Ising model on the fcc lattice, with J₁, J₃ and h

The infinite fcc lattice consists of the integer points (x, y, z) with x + y + z even, with metric R² = x² + y² + z². Each site has a spin σ = ±1, and H = Σ J σᵢσⱼ − Σ h σᵢ, counting each pair once, with couplings labelled by symmetry class.

class | R² | example | pairs per site
1 | 2 | (0,0,0) to (1,1,0) | 6
3 | 6 | (0,0,0) to (2,1,1) | 12

Bound the ground-state energy per site, E₀, for (J₁, J₃, h) = (1, 1, 12), (3, 1, 22), (4, −1, 18), (−3, 2, 2), (2, 1, 2), (4, −1, 1) and (−4, 1, 2).

With spatial averages M = ⟨σ⟩ and C = ⟨σᵢσⱼ⟩, the energy per site is E = 6J₁C₁ + 12J₃C₃ − hM. An inequality that holds in every state of a small cluster can be averaged over all the cluster's symmetry images. That makes it a linear constraint on these moments in any configuration, periodic or not. Below, a, b, c, … are the values on a cluster's sites, in order, and brackets give the classes of their pairs. Each step adds a constraint that the last optimum violates, and minimizes E again. The steps were picked from a wider search, with the final certificate known.

For (1, 1, 12), E = −12M + 6C₁ + 12C₃. Term by term, E ≥ −30 at the moments (M, C₁, C₃) = (1, −1, −1).
On the pair a (0,0,0), b (2,1,1) [in class 3], L₁ = ⟨(1−a)(1−b)⟩ = 1 − 2M + C₃ ≥ 0. It was −2 at the last optimum; now linear programming gives E ≥ −18 at (0, −1, −1).
On the equilateral triangle a (1,2,−1), b (0,0,0), c (2,1,1) [all pairs in class 3], ⟨(a+b+c)²⟩ = 3 + 6C₃ ≥ 1, as the sum is odd, so L₂ = 1 + 3C₃ ≥ 0. It was −2; now E ≥ −14 at (1/3, −1, −1/3).
On (0,0,0), (1,1,0) [in class 1], L₃ = ⟨(1−a)(1−b)⟩ = 1 − 2M + C₁ ≥ 0. It was −2/3; now E ≥ −10 at (1/3, −1/3, −1/3).
On the tetrahedron a (0,−1,−1), b (2,0,0), c (1,1,0), d (1,0,1) [bc, bd, cd in class 1; ab, ac, ad in 3], ⟨(a+b+c+d−1)²⟩ = 5 − 8M + 6C₁ + 6C₃ ≥ 1, so L₄ = 2 − 4M + 3C₁ + 3C₃ ≥ 0. It was −4/3; now E ≥ −22/3 at (1/3, 1/9, −1/3).
The certificate is E + 22/3 = 2L₁ + (4/3)L₂ + 2L₄, in which no term is negative. From above, a search of periodic cells suggests σ = −1 only where z ≡ 0 mod 3 (3-site cell). Per cell 8 of 18 and 24 of 36 pairs are antiparallel, which matches the optimum, so E₀ = −22/3.
Relative to the ordering energy (a uniformly random configuration’s energy minus this one’s), 22/3, the gap went 309%, 145%, 91%, 36%, 0, and dropping one constraint reopens it to 36% (L₁), 36% (L₂) or 36% (L₄). For general couplings the multipliers are (h − 8J₁)/2 on L₁, (24J₃ − 4J₁ − h)/6 on L₂ and 2J₁ on L₄. Varying h alone, the proof holds for 8 ≤ h ≤ 20. Below 8 the structure is beaten by σ = −1 only where y ≡ 0 mod 2 (2-site cell, L1₀ order), with moments (0, −1/3, −1/3). Above 20 it is beaten by σ = −1 only at (0,0,0), with periods (2,0,0), (0,2,0), (0,0,2) (4-site cell, L1₂ order), with moments (1/2, 0, 0).

For (3, 1, 22), E = −22M + 18C₁ + 12C₃. With L₁ to L₄, E ≥ −14 at (0, −1, 1/3).
On (0,0,0), (1,1,0), (1,0,1) [all pairs in class 1], (a+b+c)² ≥ 1 gives L₅ = 1 + 3C₁ ≥ 0. It was −2; now E ≥ −12 at (1/3, −1/3, 1/9).
On the regular tetrahedron a (0,0,0), b (1,1,0), c (1,0,1), d (0,1,1) [all pairs in class 1], ⟨(a+b+c+d−1)²⟩ = 5 − 8M + 12C₁ ≥ 1, so L₆ = 1 − 2M + 3C₁ ≥ 0. It was −2/3; now E ≥ −11 at (1/2, 0, 0).
The certificate is E + 11 = (3/2)L₁ + (7/2)L₄ + (5/2)L₆. Take σ = −1 only at (0,0,0), with periods (2,0,0), (0,2,0), (0,0,2) (4-site cell, L1₂ order). Per cell 12 of 24 and 24 of 48 pairs are antiparallel, which matches the optimum, so E₀ = −11.
Relative to the ordering energy, 11, the gap went 27%, 9.1%, 0, and dropping one constraint reopens it to 21% (L₄) or 9.1% (L₆). Dropping just L₁ costs nothing. As C₃ = −(1/2)L₁ + (1/2)L₄ − (1/2)L₆, any configuration within ε of E₀ has −(1/3)ε ≤ C₃ ≤ (1/7)ε.

For (4, −1, 18), E = −18M + 24C₁ − 12C₃. With L₁ to L₆, E ≥ −21 at (1/2, 0, 1).
On (2,0,0), (1,1,0), (0,−1,1) [ab in 1; ac, bc in 3], (a+b−c)² ≥ 1 gives L₇ = 1 + C₁ − 2C₃ ≥ 0. It was −1; now E ≥ −15 at (1/2, 0, 1/2).
On the sites of L₄, ⟨(b+c+d−a−1)²⟩ = 5 − 4M + 6C₁ − 6C₃ ≥ 1, so L₈ = 2 − 2M + 3C₁ − 3C₃ ≥ 0. It was −1/2; now E ≥ −13 at (1/2, 0, 1/3).
The certificate is E + 13 = (3/2)L₃ + (7/2)L₆ + 4L₈. Take σ = −1 only where 2x + z ≡ 0 mod 4 (4-site cell, D0₂₂ order). Per cell 12 of 24 and 16 of 48 pairs are antiparallel, which matches the optimum, so E₀ = −13.
Relative to the ordering energy, 13, the gap went 62%, 15%, 0, and dropping one constraint reopens it to 2.6% (L₃), 18% (L₆) or 15% (L₈). For general couplings the multipliers are (3h − 12J₁)/4 on L₃, (12J₁ + 16J₃ − h)/4 on L₆ and −4J₃ on L₈. Varying h alone, the proof holds for 16 ≤ h ≤ 32. Below 16 the structure is beaten by σ = −1 only where 2x + z ≡ 0, 1 mod 4 (4-site cell, chalcopyrite-like order), with moments (0, −1/3, 1/3). Above 32 it is beaten by σ = +1 everywhere, with moments (1, 1, 1).

For (−3, 2, 2), E = −2M − 18C₁ + 24C₃. With L₁ to L₈, E ≥ −80/3 at (1/3, 1, −1/3).
On (0,0,0), (1,1,0), (−1,0,1) [ab, ac in 1; bc in 3], (b+c−a)² ≥ 1 gives L₉ = 1 − 2C₁ + C₃ ≥ 0. It was −4/3; now E ≥ −44/3 at (1/3, 1/3, −1/3).
On the centred triangle a (0,1,−1), b (−1,−1,0), c (0,0,0), d (1,0,1) [ac, bc, cd in 1; ab, ad, bd in 3], ⟨(a+b−c+d−1)²⟩ = 5 − 4M − 6C₁ + 6C₃ ≥ 1, so L₁₀ = 2 − 2M − 3C₁ + 3C₃ ≥ 0. It was −2/3; now E ≥ −14 at (0, 1/3, −1/3).
The certificate is E + 14 = (9/2)L₂ + (15/2)L₉ + L₁₀. Take σ = −1 only where z ≡ 0, 1 mod 4 (4-site cell). Per cell 8 of 24 and 32 of 48 pairs are antiparallel, which matches the optimum, so E₀ = −14.
Relative to the ordering energy, 14, the gap went 90%, 4.8%, 0, and dropping one constraint reopens it to 64% (L₂), 71% (L₉) or 4.8% (L₁₀). The simpler choice of σ = −1 only where z ≡ 0 mod 3 (3-site cell) has moments (1/3, 1/9, −1/3), so the certificate's nonzero term is L₉ = 4/9, and it lies (15/2)·(4/9) = 10/3 above the lower bound.

For (2, 1, 2), E = −2M + 12C₁ + 12C₃. With L₁ to L₁₀, E ≥ −8 at (0, −1/3, −1/3).
The certificate is E + 8 = (7/2)L₂ + (1/2)L₄ + (7/2)L₅. Take σ = −1 only where y ≡ 0 mod 2 (2-site cell, L1₀ order). Per cell 8 of 12 and 16 of 24 pairs are antiparallel, which matches the optimum, so E₀ = −8.
Relative to the ordering energy, 8, dropping one constraint reopens the gap to 88% (L₂) or 75% (L₅). Dropping just L₄ costs nothing. As M = (1/4)L₂ − (1/4)L₄ + (1/4)L₅, any configuration within ε of E₀ has −(1/2)ε ≤ M ≤ (1/14)ε.

For (4, −1, 1), E = −M + 24C₁ − 12C₃. With L₁ to L₁₀, E ≥ −12 at (0, −1/3, 1/3).
The certificate is E + 12 = (11/2)L₅ + (1/2)L₆ + 6L₇. Take σ = −1 only where 2x + z ≡ 0, 1 mod 4 (4-site cell, chalcopyrite-like order). Per cell 16 of 24 and 16 of 48 pairs are antiparallel, which matches the optimum, so E₀ = −12.
Relative to the ordering energy, 12, dropping one constraint reopens the gap to 92% (L₅) or 58% (L₇). Dropping just L₆ costs nothing. The simpler choice of σ = −1 only where y ≡ 0 mod 2 (2-site cell, L1₀ order) has moments (0, −1/3, −1/3), so the certificate's nonzero term is L₇ = 4/3, and it lies 6·(4/3) = 8 above the lower bound.

For (−4, 1, 2), E = −2M − 24C₁ + 12C₃. With L₁ to L₁₀, E ≥ −14 at (1, 1, 1).
The certificate is E + 14 = 9L₉ + L₁₀ + 3(1 − C₁). Take σ = +1 everywhere. Per cell 0 of 6 and 0 of 12 pairs are antiparallel, which matches the optimum, so E₀ = −14.
Relative to the ordering energy, 14, dropping one constraint reopens the gap to 86% (L₉). Dropping just L₁₀ costs nothing. For general couplings the multipliers are (24J₃ − 3h)/2 on L₉, h/2 on L₁₀ and (3h − 12J₁ − 48J₃)/2 on (1 − C₁). Varying h alone, the proof holds for 0 ≤ h ≤ 8.

The searches whose results were kept took 0.9 s.